6 to 140 fermions held together by a Yukawa potential

N identical fermions move in the three-dimensional continuum at zero total momentum, with H = Σpᵢ²/2m + Σv(rᵢⱼ) over all pairs and v(r) = −exp(−0.05r)/r. Units are ħ = m = 1. They have four spin states. Bound the bottom E of the spectrum when these hold 2 + 2 + 1 + 1, 5 + 5 + 5 + 5, 10 + 10 + 10 + 9 or 35 + 35 + 35 + 35 particles.

Bounds are rounded outwards (lower ones down, upper ones up), with each boson energy in the summary rounded up. Gaps come from the printed numbers.

Pairs. At zero total momentum H is the sum over pairs of ap² + v with a = 2/N (Hall–Post), so an even pair is above that operator's lowest even level, and an odd pair above its lowest odd one (0 if there is none). Even pairs outnumber odd ones by at most Σ(column − row) over the Young diagram whose columns are the spin populations.
Stars. H is also half the sum, over each choice of a central particle, of the others moving independently around it in ap² + v with a = 1/(N − 1) (Lévy-Leblond). They must fill its levels by Pauli's rule. Let Fₙ be the sum of the lowest n states; labels such as 1p count the levels within a partial wave. A spin state with n particles then contributes [(N − n)Fₙ + nFₙ₋₁]/2.
Upper bounds come from determinants of oscillator orbitals, the lowest being exp(−r²/2s), filled in the order x, y, z, xx, xy, xz, yy, …. With Q quanta, their internal kinetic energy is (Q + (3/2)(N − 1))/2s, and their potential energy is a sum of Talmi integrals Iₖ, the means of v in the densities r²ᵏ exp(−r²/2s). As v is concave in r², any tangent α + λr² lies above it, and that solvable problem bounds E from the same side (envelope theory).

N = 2 + 2 + 1 + 1. At a = 1/3 the even and odd levels are at least −0.7013 and −0.1415. The diagram gives 5, so at least 5 of the 15 pairs are odd, and E ≥ 10 × (−0.7013) + 5 × (−0.1415) ≥ −7.73. At a = 1/5 the lowest states are at or above −1.2008 (1s) and −0.2654 (2s), so E ≥ 4 F₂ + 7 F₁ = 4 × (−1.4662) + 7 × (−1.2008) ≥ −14.28. The determinant has Q = 2 and ⟨H⟩ = 4.75/s + (39/4)I₀ + (9/2)I₁ + (3/4)I₂. At s = 0.824, I₀, I₁, … ≈ −0.8307, −0.5383, −0.4216, so ⟨H⟩ ≈ 5.765 − 10.838 and E ≤ −5.07. The tangent at r = 2.42 has α ≈ −0.5713 and λ ≈ 0.03504, so E ≤ 15α + 9.5√(12λ) ≤ −2.40.

N = 5 + 5 + 5 + 5. At a = 1/10 the even and odd levels are at least −2.451 and −0.577. The diagram gives −10, so at least 100 of the 190 pairs are odd, and E ≥ 90 × (−2.451) + 100 × (−0.577) ≥ −278.3. At a = 1/19 the lowest states are at or above −4.701 (1s) and −1.139 (2s, 1p ×3), so E ≥ 30 F₅ + 10 F₄ = 30 × (−9.257) + 10 × (−8.118) ≥ −358.9. The determinant has Q = 20 and ⟨H⟩ = 24.25/s + (2067/32)I₀ + (639/8)I₁ + (421/16)I₂ + (75/8)I₃ + (315/32)I₄. At s = 0.188, I₀, I₁, … ≈ −1.791, −1.178, −0.9328, −0.7928, −0.6995, so ⟨H⟩ ≈ 129.0 − 248.6 and E ≤ −119.6. The tangent at r = 1.31 has α ≈ −1.096 and λ ≈ 0.2220, so E ≤ 190α + 48.5√(40λ) ≤ −63.7.

N = 10 + 10 + 10 + 9. At a = 2/39 the even and odd levels are at least −4.826 and −1.170. The diagram gives −114, so on average at least 427.5 of the 741 pairs are odd, and E ≥ 313.5 × (−4.826) + 427.5 × (−1.170) ≥ −2014. At a = 1/38 the lowest states are at or above −9.451 (1s), −2.326 (2s, 1p ×3) and −1.007 (3s, 2p ×3, 1d ×5), so E ≥ 43.5 F₁₀ + 30 F₉ + 4.5 F₈ = 43.5 × (−23.790) + 30 × (−22.783) + 4.5 × (−21.776) ≥ −1817. The determinant has Q = 58 and ⟨H⟩ = 57.5/s + (11163/64)I₀ + (2413/8)I₁ + (1447/32)I₂ + 140I₃ + (5103/64)I₄. At s = 0.0845, I₀, I₁, … ≈ −2.6954, −1.7806, −1.4148, −1.2058, −1.0665, so ⟨H⟩ ≈ 680.5 − 1325.0 and E ≤ −644. The tangent at r = 0.939 has α ≈ −1.548 and λ ≈ 0.6033, so E ≤ 741α + 115√(78λ) ≤ −358.

N = 35 + 35 + 35 + 35. At a = 1/70 the even and odd levels are at least −17.46 and −4.33. The diagram gives −2170, so at least 5950 of the 9730 pairs are odd, and E ≥ 3780 × (−17.46) + 5950 × (−4.33) ≥ −91763. At a = 1/139 the lowest states are at or above −34.71 (1s), −8.64 (2s, 1p ×3), −3.82 (3s, 2p ×3, 1d ×5), −2.13 (4s, 3p ×3, 2d ×5, 1f ×7) and −1.35 (5s, 4p ×3, 3d ×5), so E ≥ 210 F₃₅ + 70 F₃₄ = 210 × (−144.48) + 70 × (−143.13) ≥ −40360. The determinant has Q = 420 and ⟨H⟩ = 314.25/s + ⟨V⟩. At s = 0.0218, ⟨H⟩ ≈ 14415.14 − 28384.12 and E ≤ −13968. The tangent at r = 0.584 has α ≈ −2.5189 and λ ≈ 2.5093, so E ≤ 9730α + 628.5√(280λ) ≤ −7849.

Summary. The first bound puts every pair in the even level. The gap is between the best lower bound and the upper one, relative to the size of the lower bound.
N | no Pauli rule | parity | stars | upper bound | gap
2 + 2 + 1 + 1 | −10.52 | −7.73 | −14.28 | −5.07 | 34% (parity)
5 + 5 + 5 + 5 | −465.7 | −278.3 | −358.9 | −119.6 | 57% (parity)
10 + 10 + 10 + 9 | −3577 | −2014 | −1817 | −644 | 65% (stars)
35 + 35 + 35 + 35 | −169886 | −91763 | −40360 | −13968 | 65% (stars)
Subtracting the energy of a Gaussian state of as many bosons proves that antisymmetry costs at least −7.73 + 8.81 = 1.08 for N = 6, −278.3 + 393.7 = 115.4 for N = 20, −1817 + 3029 = 1212 for N = 39 and −40360 + 144047 = 103687 for N = 140.